Spectral gap of a quantum graph with twelve vertices and 16 wires

The wires are AB, AD, BC, BE, CH, CK, EG, EJ, FL, GH of length 1; AF, DF, DH, GI, GJ, HJ of length 2. The Hamiltonian is −d²/dx², with ψ continuous and outgoing slopes that add up to zero at each vertex, so λ₁ = 0. Bound the gap λ₂. Then enclose the next levels.

Bounds are rounded outwards (lower ones down, upper ones up). Percentages and ratios come from the printed bounds.

Cutting CK, FL or GI disconnects the graph, so rearrangement compares it only with an interval of the same length 22 (Nicaise): λ₂ ≥ π²/484 ≥ 0.0203.

From above, take ψ linear on each wire, with A = 5, B = 0, C = −2, D = 6, E = −4, F = 11, G = −6, H = −3, I = −8, J = −5, K = −2, L = 12.

wire | ℓ | ∫ψ′² | ∫ψ | ∫ψ²
AB | 1 | 25 | 5/2 | 25/3
AD | 1 | 1 | 11/2 | 91/3
AF | 2 | 18 | 16 | 134
BC | 1 | 4 | −1 | 4/3
BE | 1 | 16 | −2 | 16/3
CH | 1 | 1 | −5/2 | 19/3
CK | 1 | 0 | −2 | 4
DF | 2 | 25/2 | 17 | 446/3
DH | 2 | 81/2 | 3 | 18
EG | 1 | 4 | −5 | 76/3
EJ | 1 | 1 | −9/2 | 61/3
FL | 1 | 1 | 23/2 | 397/3
GH | 1 | 9 | −9/2 | 21
GI | 2 | 2 | −14 | 296/3
GJ | 2 | 1/2 | −11 | 182/3
HJ | 2 | 2 | −8 | 98/3
all | 22 | 275/2 | 1 | 2242/3

With its mean removed, λ₂ ≤ (275/2)/(2242/3 − 1²/22) = 9075/49321 ≤ 0.1840.

On all such functions, ∫ψ′² − 0.18∫ψ² has the diagonal (2.26, 2.82, 2.82, 1.7, 2.82, 1.7, 2.64, 2.64, 0.38, 1.7, 0.94, 0.94) and the off-diagonals −1.03 for ℓ = 1 and −0.56 for ℓ = 2. Of its pivots 2.26, 2.35, 2.37, 1.12, 2.23, 0.795, 2.14, 0.509, 0.0047, −345, 0.670, 0.0098, one is negative, so these functions' gap exceeds 0.18. The rest of a general ψ vanishes at the vertices, adds its energy without a cross term, and costs at least π²/4. By Cauchy–Schwarz, 1/λ₂ ≤ 1/0.18 + 4/π², so λ₂ ≥ 0.1677. Dividing the wires into equal elements, the same two arguments give:

length | nodes | lower | upper | width/upper | time
1 | 18 | 0.1735 | 0.1767 | 1.8% | 1 ms
1/2 | 40 | 0.17401 | 0.17479 | 0.45% | 2 ms
1/4 | 84 | 0.17412 | 0.17432 | 0.11% | 7 ms
1/8 | 172 | 0.174147 | 0.174196 | 0.028% | 20 ms

On a wire of length ℓ, a solution of energy k² is fixed by its end values, which allows an exact count. The number of levels below k² is Σ⌊kℓ/π⌋ plus the number of negative Gaussian pivots of the vertex matrix with diagonal Σ cot kℓ and off-diagonals −1/sin kℓ.

Here every kℓ is below π, so only the pivots count.

k | pivots, A to L | count
0.41732 | 5.42, 5.64, 5.69, 2.68, 5.36, 1.88, 5.12, 1.17, −0.028, 351, 1.60, 2.8×10⁻⁶ | 1
0.41733 | 5.42, 5.64, 5.69, 2.68, 5.36, 1.88, 5.12, 1.17, −0.028, 348, 1.60, −0.00011 | 2

The count alone gives 0.1741559 ≤ λ₂ ≤ 0.1741644, and its lower bound is 8.6 times the first one.

The same count encloses the next levels, here beside Friedlander's lower bound (nπ/44)² and the levels ((n − 1)π/22)² of an interval, which are no bound in general.

n | Friedlander | interval | lower | upper
3 | 0.0458 | 0.0816 | 0.4803 | 0.4804
4 | 0.0815 | 0.184 | 0.7185 | 0.7186
5 | 0.127 | 0.326 | 0.9159 | 0.9161
6 | 0.183 | 0.510 | 1.077 | 1.079
7 | 0.249 | 0.734 | 1.687 | 1.688
8 | 0.326 | 0.999 | 1.896 | 1.898
9 | 0.412 | 1.31 | 2.017 | 2.019
10 | 0.509 | 1.65 | 2.641 | 2.643
11 | 0.616 | 2.04 | 3.009 | 3.010
12 | 0.734 | 2.47 | 3.429 | 3.430